Three spinless fermions in a harmonic trap with a barrier, in one dimension

Three spinless fermions (ħ = m = 1) move in the continuum on the whole line, in the potential v(x) = 0.125x² + 2 exp(−(x − 0.25)²/0.25). They have the Gaussian repulsion w(r) = 2 exp(−4r²). E is the lowest level, and E′ the second level.

Bounds, including those on orbital energies and Onsager's cost, are rounded outwards (lower ones down, upper ones up). Gaps come from the printed numbers.

Cutting the line at ±8 with Neumann conditions can only lower E, and v ≥ 8.000 outside. With one, two or three particles out there, their repulsion dropped and the rest bounded as below, the energy is at least 1.489 + 8.000 = 9.489, 0.625 + 2 × 8.000 = 16.625 or 3 × 8.000 = 24.000. So a lower bound for |x| < 8 holds on the whole line, up to 9.489.

Inside the cuts, orbitals 1 to 5 have energies of at least 0.6255, 0.8594, 1.5192, 1.8750, 2.4381. Dropping w gives E ≥ 0.6255 + 0.8594 + 1.5192 = 3.0041.

Onsager: w is positive definite, so the three particles with countercharges 0.3, 0.3 and 0.4 at −2.5, −0.5 and 2 have energy ≥ 0, self-terms included. In place of their repulsion, v gains 0.3w(|x + 2.5|) + 0.3w(|x + 0.5|) + 0.4w(|x − 2|), at a cost of ½(3 + 0.3² + 0.3² + 0.4²)w(0) + 0.09w(2) + 0.12w(2.5) + 0.12w(4.5) ≤ 3.341. The new levels inside the cuts give E ≥ 0.870 + 1.152 + 1.785 − 3.341 = 0.466, worse than dropping w.

A preliminary trial state gives E ≤ 3.08. Bazley's inequality w ≥ P[P(w + c)⁻¹P]⁻¹P − c holds for any projection P and shift c > 0. If P keeps the orbital products with energy under the cutoff 3.08 + 3c, all others stay at or above 3.08, and a finite matrix gives the bound. Projected singly, the pairs in the orbitals (1,2,3), even or odd under exchange, would trade means for harmonic means:
pair | number | ⟨w⟩ | 1/⟨1/(w + 0.2)⟩ − 0.2
(1,2) odd | 1 | 0.1344 − 0.1288 ≈ 0.0056 | 0.0019
(1,3) odd | 1 | 0.254 − 0.210 ≈ 0.044 | 0.014
(2,3) odd | 1 | 0.107 − 0.083 ≈ 0.024 | 0.007
First order is about 3.0041 + 0.0056 + 0.044 + 0.024 ≈ 3.078. The cutoff 3.68 keeps two states and gives 3.028. The best trial state's main configurations in the first eight orbitals have these uncertified weights.
orbitals | energy | in that matrix's lowest state | in the best trial state
(1,2,3) | 0.6255 + 0.8594 + 1.5192 = 3.0041 | 1.0000 | 0.9969
(1,2,5) | 0.6255 + 0.8594 + 2.4381 = 3.9230 | left out | 0.0011
(1,3,4) | 0.6255 + 1.5192 + 1.8750 = 4.0197 | left out | 0.0004
(1,2,4) | 0.6255 + 0.8594 + 1.8750 = 3.3599 | under 0.0001 | 0.0003
all others | – | under 0.0005 | 0.0013

Rayleigh–Ritz with walls at ±8 gives upper bounds, and gaps are relative to w's effect, 0.0660.
c | cutoff | Neumann states | lower | upper | gap | time
0.2 | 3.68 | 2 | 3.028 | 3.078 | 76% | 20 ms
0.5 | 4.58 | 6 | 3.041 | 3.076 | 53% | 20 ms
1 | 6.08 | 23 | 3.052 | 3.074 | 33% | 20 ms
2 | 9.08 | 104 | 3.061 | 3.072 | 17% | 40 ms
3 | 12.08 | 288 | 3.0651 | 3.0709 | 8.8% | 60 ms
5 | 18.08 | 971 | 3.0680 | 3.0701 | 3.2% | 0.46 s
So 3.0680 ≤ E ≤ 3.0701. The trial state has ⟨Σw⟩ ≈ 0.0593 and largest natural occupations 1.000, 0.999, 0.999, 0.001.

The same method encloses the other states.
state | bound without w (inside the cuts) | main orbitals and weight | lower | upper | minus E
second level | 3.3599 | (1,2,4), over 99% | 3.4218 | 3.4238 | [0.3517, 0.3558]
third level | 3.9230 | (1,2,5), 99% | 3.9875 | 3.9896 | [0.9174, 0.9216]

Other repulsions give:
w | E | E′ − E
0.2 exp(−4r²) | [3.01137, 3.01147] | [0.35550, 0.35570]
0.5 exp(−4r²) | [3.02156, 3.02206] | [0.35477, 0.35576]
exp(−4r²) | [3.0373, 3.0391] | [0.3529, 0.3565]
3 exp(−4r²) | [3.089, 3.100] | [0.342, 0.364]